Order of two Bloch levels at H in a body-centred cubic lattice with space group I4₁32

A particle in the infinite continuum has H = −∇² + V, with

V = −0.1 C₁
C₁ = sin(x + y) + sin(x − y) + cyclic

Lengths are in units of a/2π and energies of (2πħ/a)²/2m, for a cube of side a. Reciprocal vectors G = (h, j, l) have integer entries with h + j + l even, and |G|² = h² + j² + l².

At Bloch vector k = (1, 0, 0), sector A is even under (x, y, z) → (−x + π/2, z + 3π/2, y + π/2), and odd under (x + 3π/2, z + π/2, −y + π/2). Sector B is even under (−x, −y + π, z) and (−z + π/2, y + 3π/2, x + π/2). Bound their lowest levels, E_A and E_B, and Δ = E_B − E_A. “+ cyclic” adds the two images, under x → y → z → x, of all the terms before it in its sum.

Bounds are rounded outwards (lower ones down, upper ones up). Percentages, and bounds on Δ for this V, come from the printed numbers.

Term by term V ≥ −(0.1×6) = −0.6, and subdividing the cell proves V ≥ v = −0.301.

Sector A has symmetrized waves of kinetic energy 1, 3, 5, …, of which eight are needed.

function | kinetic energy t | mean square
f₁ = sin y − cos z | 1 | 1
f₂ = cos x sin y sin z − sin x cos y cos z | 3 | 1/4
f₃ = cos 2x sin y + cos 2x cos z | 5 | 1/2
f₄ = sin x sin 2y − cos x sin 2z | 5 | 1/2
f₅ = cos 2y cos z + sin y cos 2z | 5 | 1/2
f₆ = cos 2x cos 2y cos z − cos 2x sin y cos 2z | 9 | 1/4
f₇ = sin 2x sin 2y sin z − sin 2x cos y sin 2z | 9 | 1/4
f₈ = cos x cos 2y sin 2z + sin x sin 2y cos 2z | 9 | 1/4

C₁f₁ = −f₁ + 2 f₂ + f₄ − f₅
Vf₁ = 0.1 f₁ − 0.2 f₂ − 0.1 f₄ + 0.1 f₅
C₁f₂ = (1/2) f₁ + (1/2) f₃ − (1/2) f₄ − (1/2) f₅ + (1/2) f₆ + (1/2) f₇ − (1/2) f₈
Vf₂ = −0.05 f₁ − 0.05 f₃ + 0.05 f₄ + 0.05 f₅ − 0.05 f₆ − 0.05 f₇ + 0.05 f₈

So f₁ has energy θ = 1 + 0.1 = 1.1, and squared couplings (after normalization) w₂ = 0.2²/4 = 0.01, w₄ = 0.1²/2 = 0.005 and w₅ = 0.1²/2 = 0.005. Orthogonal to f₁ and f₂, H ≥ t + v ≥ 5 − 0.301 = 4.699. So E = 1.0919 is a lower bound if the Schur complement of H − E on f₁ and f₂ is nonnegative. Each other function lowers that by at most the product of its couplings over t + v − E, which leaves [[a, b], [b, c]], with
a = 0.0081 − 0.01/3.6071 ≥ 0.00532
c = 0.477025 − 0.00375/3.6071 − 0.001875/7.6071 ≥ 0.47573
b = −0.05
As a > 0 and ac ≥ b², E_A ≥ 1.0919. From above, f₁ + u f₂ has energy (1.1 − 0.1 u + 0.75 u²)/(1 + 0.25 u²), and u = 0.1 gives E_A ≤ 1.0948.

Sector B starts at t = 1, 3, 5, …, of which eight are needed.

function | t | mean square
g₁ = cos x + sin z | 1 | 1
g₂ = cos x sin y cos z + sin x cos y sin z | 3 | 1/4
g₃ = sin 2x cos y + sin y sin 2z | 5 | 1/2
g₄ = cos 2x sin z − cos x cos 2z | 5 | 1/2
g₅ = cos x cos 2y − cos 2y sin z | 5 | 1/2
g₆ = sin 2x sin 2y cos z + sin x sin 2y sin 2z | 9 | 1/4
g₇ = cos 2x cos 2y sin z + cos x cos 2y cos 2z | 9 | 1/4
g₈ = cos 2x sin y sin 2z − sin 2x cos y cos 2z | 9 | 1/4

C₁g₁ = g₁ + 2 g₂ + g₃ + g₄
Vg₁ = −0.1 g₁ − 0.2 g₂ − 0.1 g₃ − 0.1 g₄
C₁g₂ = (1/2) g₁ + (1/2) g₃ − (1/2) g₄ − (1/2) g₅ + (1/2) g₆ − (1/2) g₇ + (1/2) g₈
Vg₂ = −0.05 g₁ − 0.05 g₃ + 0.05 g₄ + 0.05 g₅ − 0.05 g₆ + 0.05 g₇ − 0.05 g₈

Here θ = 1 − 0.1 = 0.9, and w₂ = 0.2²/4 = 0.01, w₃ = 0.1²/2 = 0.005 and w₄ = 0.1²/2 = 0.005. Keeping g₁ and g₂, with E = 0.8926 below 5 − 0.301:
a = 0.0074 − 0.01/3.8064 ≥ 0.00477
c = 0.52685 − 0.00375/3.8064 − 0.001875/7.8064 ≥ 0.52562
b = −0.05
As a > 0 and ac ≥ b², E_B ≥ 0.8926. From above, g₁ + u g₂ has energy (0.9 − 0.1 u + 0.75 u²)/(1 + 0.25 u²), and u = 0.095 gives E_B ≤ 0.8953.

So far −0.2022 ≤ Δ ≤ −0.1966, which already puts B lower. Now let P project on a sector's n functions of least kinetic energy, listed above or not. Ritz's upper bound ignores the rest. Schur's lower bound keeps the couplings to them, but lowers V to −0.301 among them. Aronszajn's lowers W = V + 0.301 ≥ 0 to WP(PWP)⁻¹PW, and also bounds the second level, which Temple's inequality needs.

sector | n | Ritz (upper) | Schur | Aronszajn | Temple | (upper − best lower)/splitting | time
A | 1 | 1.1000 | 1.0910 | 1.0912 | 1.0877 | 4.4% | 4 ms
A | 5 | 1.0922081 | 1.0922024 | 1.0922024 | 1.0921844 | 0.0029% | 4 ms
A | 12 | 1.09220277 | 1.09220261 | 1.09220261 | 1.09220188 | 8.0×10⁻⁵% | 5 ms
B | 1 | 0.9000 | 0.8918 | 0.8921 | 0.8892 | 4.0% | 4 ms
B | 5 | 0.8927991 | 0.8927942 | 0.8927943 | 0.8927804 | 0.0024% | 4 ms
B | 12 | 0.89279458 | 0.89279444 | 0.89279444 | 0.89279386 | 7.0×10⁻⁵% | 5 ms

Hence −0.19940833 ≤ Δ ≤ −0.19940803, and B is lower. Among all the levels at this k (uncertified), E_A is shared by bands 4 to 6 and E_B is shared by bands 1 to 3.

First-order perturbation theory gives Δ = −0.2. Second order gives 1.1 − 0.01/2 − 0.01/4 ≈ 1.09250 for A, which is provably too high, by about 0.15% of |Δ|. For B it gives 0.9 − 0.01/2 − 0.01/4 ≈ 0.89250, which is provably too low, by about 0.15% of |Δ|.

With λV in place of V, second order predicts Δ ≈ −0.2 λ.

λ | predicted | certified Δ
−1 | 0.200 | [0.199, 0.200]
0.25 | −0.0500 | [−0.0500, −0.0499]
0.5 | −0.100 | [−0.1000, −0.0999]
1 | −0.200 | [−0.200, −0.199]
2 | −0.400 | [−0.396, −0.395]
4 | −0.800 | [−0.764, −0.763]